An organic radical with 6 nuclei, in a field

An electron spin 1/2 has H = 20 Sᶻ + Σ A S·I (model values, MHz) with 4 × ¹H (I = 1/2, A = 8) and 2 × ¹H (I = 1/2, A = −3). Bound the lowest energy E at M = Sᶻ + Σ Iᶻ = 1/2 and 3/2.

Bounds are rounded outwards (lower ones down, upper ones up), and the pieces' minima and the coefficients in Hψ/ψ are rounded down. Gains and percentages come from the printed bounds.

A star of bonds has no sign problem, so by Perron–Frobenius each group's total spin K is maximal in the lowest state, K = (2, 1). Give each a piece A S·K + βSᶻ − μm, with m = Sᶻ + Kᶻ. These sum to H − μM if Σβ = 20 + μ, and then E ≥ μM + the sum of their minima. Their lower Breit–Rabi levels are −A/4 − μm − ½√(A²(K+½)² + 2Aβm + β²), or AK/2 ± β/2 − μm in the stretched states m = ±(K+½). With μ = 0, β = (20, 0) gives E ≥ −19.889 − 1.500 = −21.389 at every M.

Barta's bound is E ≥ min Hψ/ψ for any ψ > 0, with the off-diagonal elements made negative. View a group as 2K qubits with n up, and take ψ = Π zⁿ. To the diagonal energy, flip-flops add −Σ|A|z(2K − n)/2 with the electron up, and −Σ|A|n/(2z) with it down.

M = 1/2. The basis state Sᶻ = −1/2, Kᶻ = (2, −1) gives E ≤ −(20 + 8×2 + 3×1)/2 = −19.5. With μ = −2.5 the minima are:
  A = 8, β = 21.88, at m = 3/2: −2 + 3.75 − ½√(20² + 525.12 + 21.88²) ≥ −16.985
  A = −3, β = −4.38, at m = −1/2: 0.75 − 1.25 − ½√(4.5² − 13.14 + 4.38²) ≥ −3.064
So E ≥ −16.985 − 3.064 − 1.25 = −21.299. With z = (2.5, 1), Hψ/ψ is at least:
  electron up, Σn = 3: −39.5 + 14n₁, least at (1, 2): −25.5
  electron down, Σn = 4: −3.5 − 5.6n₁, least at (4, 0): −25.9
So E ≥ −25.9 by Barta. Diagonalizing 6 states certifies [−21.29201, −21.29200], with ⟨Kᶻ⟩ ≈ (1.94, −0.99).

M = 3/2. The basis state Sᶻ = −1/2, Kᶻ = (2, 0) gives E ≤ −(20 + 8×2)/2 = −18. With μ = 1.2 the minima are:
  A = 8, β = 15.2, at m = 3/2: −2 − 1.8 − ½√(20² + 364.8 + 15.2²) ≥ −19.579
  A = −3, β = 6, at m = −1/2: 0.75 + 0.6 − ½√(4.5² + 18 + 6²) ≥ −2.959
So E ≥ −19.579 − 2.959 + 1.8 = −20.738. With z = (3.85, 13.9), Hψ/ψ is at least:
  electron up, Σn = 4: −99.8 + 19.4n₁ + 19.35n₂, least at (2, 2): −22.3
  electron down, Σn = 5: −3.5 − 5.039n₁ + 1.392n₂, least at (4, 1): −22.264
So E ≥ −22.3 by Barta. Diagonalizing 5 states certifies [−20.05429, −20.05428], with ⟨Kᶻ⟩ ≈ (1.93, 0.01).

Each bound's distance from the upper end of E's enclosure, relative to that end's gain below the basis state. The last two bounds optimize a log ψ that is quadratic in the n's:
M | gain | pieces | Barta | quadratic, lower | quadratic, upper
1/2 | 1.792 | 0.39% | 257% | −21.29210 (<0.01%) | −21.29198 (<0.01%)
3/2 | 2.05428 | 33% | 109% | −20.05429 (<0.01%) | −20.05428 (<0.01%)